Weighted clusters for a compass–Heisenberg-type model on the bilayer kagome lattice, K = (−1, −1, −1), J = −0.3

Spins 1/2 with Pauli matrices σ = (X, Y, Z) sit on the infinite bilayer kagome lattice. Its 2D cell has six sites (A1 to A6), and A2(0,−1) is A2 shifted by (0,−1) cells. Each cell's 15 bonds form three symmetry classes:
class 1, K₁ = −1: x-bonds A1–A2(0,−1), A1–A3(1,−1), A2–A3(1,0), A4–A5, A4–A6, A5–A6 (in a layer, making triangles)
class 2, K₂ = −1: y-bonds A1–A2, A1–A3, A2–A3, A4–A5(0,−1), A4–A6(1,−1), A5–A6(1,0) (in a layer, making triangles)
class 3, K₃ = −1: y-bonds A1–A4, A2–A5, A3–A6 (rungs, making dimers)
H = Σ K σᵞᵢσᵞⱼ + J Σ σᵢ·σⱼ counts each bond once, with J = −0.3. Here γ is the bond's own axis. Bound the ground-state energy per site, e.

Bounds are rounded outwards (lower ones down, upper ones up). Gaps and percentages come from the printed numbers.

Let k₁, k₂, k₃ be the means of ⟨σᵞσᵞ⟩ over each class and c₁, c₂, c₃ those of ⟨σ·σ⟩ over each class. Then e = −k₁ − k₂ − 0.5 k₃ − 0.3 c₁ − 0.3 c₂ − 0.15 c₃. One bond is diagonal in Bell states, with levels 1.9, 0.7, −1.3, −1.3. Term by term, e ≥ −(5/2) × 1.3 = −3.2500.

Any state bounds e from above. These repeat a unit along the given cell vectors, perhaps with commuting or disjoint gates on top, so that interval arithmetic can evaluate them on the infinite lattice.
optimized unit | repeated by | e ≤
six unentangled spins | (1,0) (0,1) | −2.25 + 10⁻⁶
six spins with 15 commuting gates exp(−iθSᶻSᶻ), one a bond, in local axes | (1,0) (0,1) | −2.3232
two 12-site clusters | (2,−4) (1,0) | −2.2916
one 14-site and one 10-site cluster joined by two 4-site and four 3-site gates | (2,−2) (1,1) | −2.3235

For Anderson's cluster bound, spread one cell's total couplings, −6 for k₁, −6 for k₂, −3 for k₃, −1.8 for c₁, −1.8 for c₂ and −0.9 for c₃, over the matching terms in a cluster, to make an operator W. Averaged over its symmetry copies, ⟨W⟩ = 6e in the ground state, so e ≥ λ/6 for its lowest eigenvalue λ. The weights can be tuned, and other terms added with weights that cancel over equivalent places, since neither changes that average. These are five of 38 clusters tried with tuned weights, each the best trade-off of bound and simplicity in its size range, except II, picked as a weaker contrast:
I, A1 with its five neighbours: A1, A4, A2(0,−1), A3(1,−1), A2, A3
II, a class-2 triangle with three of its nine neighbours: A1, A2, A3, A4, A5, A6
III, A1 with its five neighbours and two further sites: A1, A4, A2(0,−1), A3(1,−1), A2, A3, A5, A6
IV, a square with six of its ten neighbours: A1, A2, A5, A4, A3, A6, A3(1,0), A3(1,−1), A1(0,1), A2(0,−1)
V, a class-2 triangle with its nine neighbours: A1, A2, A3, A4, A5, A6, A1(0,1), A2(−1,0), A2(0,−1), A3(1,0), A1(−1,1), A3(1,−1)

The table has certified lower bounds on e, with the number of free weights in brackets. The gap is from a row's best bound to the best trial state's energy, relative to that energy's magnitude, 2.3235.
cluster | sites | bonds by class | equal weights | tuned weights | added pair terms | added four-site terms | gap | seconds
I | 6 | 3+3+1 | −2.6440 | −2.3852 (4) | −2.3563 (11) | none free | 1.4% | 0.3
II | 6 | 3+3+3 | −2.7399 | none free | none free | none free | 18% | <0.1
III | 8 | 6+3+3 | −2.5518 | −2.3528 (10) | −2.3320 (29) | not run | 0.37% | 1
IV | 10 | 9+3+3 | −2.5029 | −2.3327 (12) | −2.3271 (48) | not run | 0.15% | 10
V | 12 | 12+3+3 | −2.4848 | −2.3278 (4) | −2.3264 (11) | not run | 0.12% | 3
On V, tuned weights close 97% of the gap from −2.4848 and added pair terms 0.87%.

Number the sites of V from 1 to 12. Each row's terms share its weight evenly.
for | terms | equal weight | mean in a ground state of that W | tuned weight
k₁ | 1–9, 1–12, 2–7, 2–10, 3–8, 3–11 | −3 | 0.244 | −5.4
k₁ | 4–5, 4–6, 5–6 | −1.5 | 0.287 | −1
k₁ | 7–10, 8–11, 9–12 | −1.5 | 0.933 | 0.4
k₂ | 1–2, 1–3, 2–3 | −6 | 0.938 | −6
k₃ | 1–4, 2–5, 3–6 | −3 | 0.900 | −3
c₁ | 1–9, 1–12, 2–7, 2–10, 3–8, 3–11 | −0.9 | 0.528 | −3.3
c₁ | 4–5, 4–6, 5–6 | −0.45 | 1.000 | 0.7
c₁ | 7–10, 8–11, 9–12 | −0.45 | 1.000 | 0.8
c₂ | 1–2, 1–3, 2–3 | −1.8 | 0.994 | −1.8
c₃ | 1–4, 2–5, 3–6 | −0.9 | 0.952 | −0.9
Equal weights let k₁ be 0.244 on 1–9 but 0.933 on the equivalent 7–10. Tuning gives these two terms the weights −0.90 and 0.13, and both means become 0.174 in a mixture of the tuned W's lowest states. With these rounded weights, interval Cholesky factorization proves W ≥ −13.9667, so e ≥ −2.3278.

That optimum still tells apart operators that the lattice makes equivalent. Added terms equalize the set below, the best of up to four tried, using two of the seven further free weights.
added terms | mean beforehand | weight
Y₁Y₉, Y₁Y₁₂, Y₂Y₁₀, Y₂Y₇, Y₃Y₈, Y₃Y₁₁ | 0.965 | 1.96
Y₄Y₅, Y₄Y₆, Y₅Y₆ | 0.968 | 0.74
Y₇Y₁₀, Y₉Y₁₂, Y₈Y₁₁ | 0.959 | −2.7
The ten earlier weights are now −5.94, −0.81, 0.75, −6, −3, −3.36, −0.05, 1.61, −1.8, −0.9. With this rounding, W ≥ −13.9607, so e ≥ −2.3268, a gain of 0.001. The table's −2.3264 comes from a separate certificate, with all eleven free weights tuned to seven decimals.

The best lower bound is the table's entry for V with added pair terms, whose certificate isn't printed. So −2.3264 ≤ e ≤ −2.3235, which is 0.0735 to 0.0764 below the unentangled state's −2.25.
uncertified mean | optimum of cluster V | best trial state | difference × coefficient in e
k₁ | 0.1683 | 0.1577 | 0.0106
k₂ | 0.9496 | 0.9565 | −0.0069
k₃ | 0.9493 | 0.9566 | −0.0037
c₁ | 0.9997 | 0.9999 | −0.0001
c₂ | 0.9643 | 0.9576 | 0.0020
c₃ | 0.9642 | 0.9591 | 0.0008
The last column adds up to 0.0027, which differs from cluster V's gap of 0.0029 owing to rounding.

Retuning cluster IV, without added terms, at other values of J gives these bounds, beside some of its uncertified means:
J | e ≥ | c₁ | c₂ | c₃
−0.9 | −3.8151 | 1.00 | 0.99 | 0.99
−0.7 | −3.3192 | 1.00 | 0.99 | 0.98
−0.5 | −2.8247 | 0.99 | 0.98 | 0.98
−0.1 | −1.8460 | 0.98 | 0.95 | 0.94
0.1 | −1.3888 | 0.90 | 0.79 | 0.73
0.5 | −0.9146 | 0.30 | 0.44 | −0.42
Used as a trial state at another J, the original ground state has energy e + (c₁ + c₂ + 0.5 c₃)(J + 0.3), which can't be below that row's bound. Since e ≤ −2.3235, J = −0.1 gives c₁ + c₂ + 0.5 c₃ ≥ (−1.8460 + 2.3235)/0.2 ≥ 2.387 and J = −0.9 gives c₁ + c₂ + 0.5 c₃ ≤ (−3.8151 + 2.3235)/(−0.6) ≤ 2.486.